Ground-state phase diagram of the 3-state Potts model on the kagome bilayer

The infinite kagome bilayer consists of the integer points (x, y, z) with z = 0 or 1, and x and y not both even, with metric R² = x² + xy + y² + z². Each site has one of 3 colours s, and H = Σ J δ(sᵢ, sⱼ), counting each pair once, with couplings labelled by symmetry class.

class | R² | example | pairs per site
1 | 1 | (1,0,0) to (0,1,0), Δz = 0 | 2
1′ | 1 | (1,0,0) to (1,0,1), Δz = ±1 | 1/2
2 | 2 | (0,1,0) to (1,0,1) | 2

Bound the ground-state energy per site, E₀, for all real J₁, J₁′ and J₂.

With spatial averages P = ⟨δ(sᵢ, sⱼ)⟩, the energy per site is E = 2J₁P₁ + (1/2)J₁′P₁′ + 2J₂P₂. An inequality that holds in every state of a small cluster can be averaged over all the cluster's symmetry images. That makes it a linear constraint on these moments in any configuration, periodic or not. Below, a, b, c, … are the values on a cluster's sites, in order, and brackets give the classes of their pairs.

On the right triangle a (1,0,0), b (0,1,0), c (1,0,1) [ab in class 1; ac in 1′; bc in 2], weights −1, 1, 1 give ⟨Σ N²⟩ = 3 − 2P₁ − 2P₁′ + 2P₂ ≥ 1, or L₁ = 1 − P₁ − P₁′ + P₂ ≥ 0. Here N is the total weight of the sites of one colour, and 3 integers with a given sum have the least Σ N² when as equal as possible.
On the sites of L₁, weights 1, −1, 1 give ⟨Σ N²⟩ = 3 − 2P₁ + 2P₁′ − 2P₂ ≥ 1, or L₂ = 1 − P₁ + P₁′ − P₂ ≥ 0.
On the triangle a (1,0,0), b (0,1,0), c (1,1,1) [ab in 1; ac, bc in 2], weights 1, 1, −1 give ⟨Σ N²⟩ = 3 + 2P₁ − 4P₂ ≥ 1, or L₃ = 1 + P₁ − 2P₂ ≥ 0.
On a (1,0,0), b (0,1,0), c (1,1,0), d (1,0,1), e (0,1,1) [ab, ac, bc, de in 1; ad, be in 1′; ae, bd, cd, ce in 2], unit weights give ⟨Σ N²⟩ = 5 + 8P₁ + 4P₁′ + 8P₂ ≥ 4+4+1, or L₄ = −1 + 2P₁ + P₁′ + 2P₂ ≥ 0.
On the sites of L₄, weights 1, 1, 1, −1, −1 give ⟨Σ N²⟩ = 5 + 8P₁ − 4P₁′ − 8P₂ ≥ 1, or L₅ = 1 + 2P₁ − P₁′ − 2P₂ ≥ 0.
On a (1,0,0), b (0,1,0), c (1,1,0), d (1,0,1), e (0,1,1), f (1,1,1), with [ab] for δ(a, b), add these lines, whose means follow the arrows:
  [ab] + [ac] + [bc] + [de] + [df] + [ef] → 6P₁
  2([ad] + [be] + [cf]) → 6P₁′
  2([ae] + [af] + [bd] + [bf] + [cd] + [ce]) → 12P₂
Over 3⁶ states the least sum is 4, so L₆ = −2 + 3P₁ + 3P₁′ + 6P₂ ≥ 0.

These, with the obvious P₁′ ≥ 0 and P₂ ≥ 0, enclose a polytope with 8 vertices. As E is linear, its least value at a vertex bounds E₀ from below.

vertex | k with Lₖ = 0 | P₁ | P₁′ | P₂ | E
I | 1, 2, 3, 5 | 1 | 1 | 1 | (4J₁ + J₁′ + 4J₂)/2
II | 1, 2 | 1 | 0 | 0 | 2J₁
III | 6 | 2/3 | 0 | 0 | 4J₁/3
IV | 4, 6 | 1/3 | 1/3 | 0 | (4J₁ + J₁′)/6
V | 2, 3 | 1/3 | 0 | 2/3 | (2J₁ + 4J₂)/3
VI | 4, 6 | 1/3 | 0 | 1/6 | (2J₁ + J₂)/3
VII | 1, 4, 5 | 0 | 1 | 0 | J₁′/2
VIII | 3, 4, 5 | 0 | 0 | 1/2 | J₂

Periodic structures realize these:
I: colour 1 everywhere.
II: colour 1 where z ≡ 0 mod 2; otherwise colour 2 (6-site cell).
III: colour 1 where 2y + z ≡ 1 mod 4; colour 2 for 3; otherwise colour 3 (6-site cell).
IV: colour 1 where 2x + 2y + z ≡ 0, 1 mod 4; colour 2 for 2; otherwise colour 3 (6-site cell).
V: colour 1 where x + y + z ≡ 0 mod 2; otherwise colour 2 (6-site cell).
VI: colour 1 at (1,1,0), (1,0,1); colour 2 at (0,1,1), (1,1,1); otherwise colour 3, with periods (2,0,0), (0,2,0) (6-site cell).
VII: colour 1 at (1,1,0), (1,1,1); colour 2 at (1,0,0), (1,0,1); otherwise colour 3, with periods (2,0,0), (0,2,0) (6-site cell).
VIII: colour 1 at (1,1,0), (0,1,1); colour 2 at (0,1,0), (1,0,1); otherwise colour 3, with periods (2,0,0), (0,2,0) (6-site cell).

As all 8 are realized, the bound is always exact. A realized vertex is a ground state wherever no adjacent vertex (in brackets) is lower, for example:
II: J₁′ + 4J₂ ≥ 0 (I), J₁ ≤ 0 (III), J₂ ≥ J₁ (V), J₁′ ≥ 4J₁ (VII).
III: J₁ ≥ 0 (II), J₁′ ≥ 4J₁ (IV), J₂ ≥ 2J₁ (VI).
IV: 4J₁ ≥ J₁′ (III), 2J₂ ≥ J₁′ (VI), J₁′ ≥ 2J₁ (VII).
V: 8J₁ + 3J₁′ + 4J₂ ≥ 0 (I), J₁ ≥ J₂ (II), 2J₁ + J₂ ≤ 0 (VIII).
VI: 2J₁ ≥ J₂ (III), J₁′ ≥ 2J₂ (IV), J₂ ≥ J₁ (VIII).
VII: J₁ + J₂ ≥ 0 (I), 4J₁ ≥ J₁′ (II), 2J₁ ≥ J₁′ (IV), 2J₂ ≥ J₁′ (VIII).
VIII: 4J₁ + J₁′ + 2J₂ ≥ 0 (I), 2J₁ + J₂ ≥ 0 (V), J₁ ≥ J₂ (VI), J₁′ ≥ 2J₂ (VII).

The last table starts from the box in which each moment has its own range, and admits the Lₖ by cluster size. It counts the region's vertices and those that a structure realizes. The searches whose results were kept took 0.04 s, with candidate clusters and inequalities already listed.

inequalities | vertices | realized | relative volume
none | 8 | 3 | 2.89
up to 3 sites | 7 | 5 | 1.37
up to 5 sites | 6 | 5 | 1.004
up to 6 sites | 8 | 8 | 1.000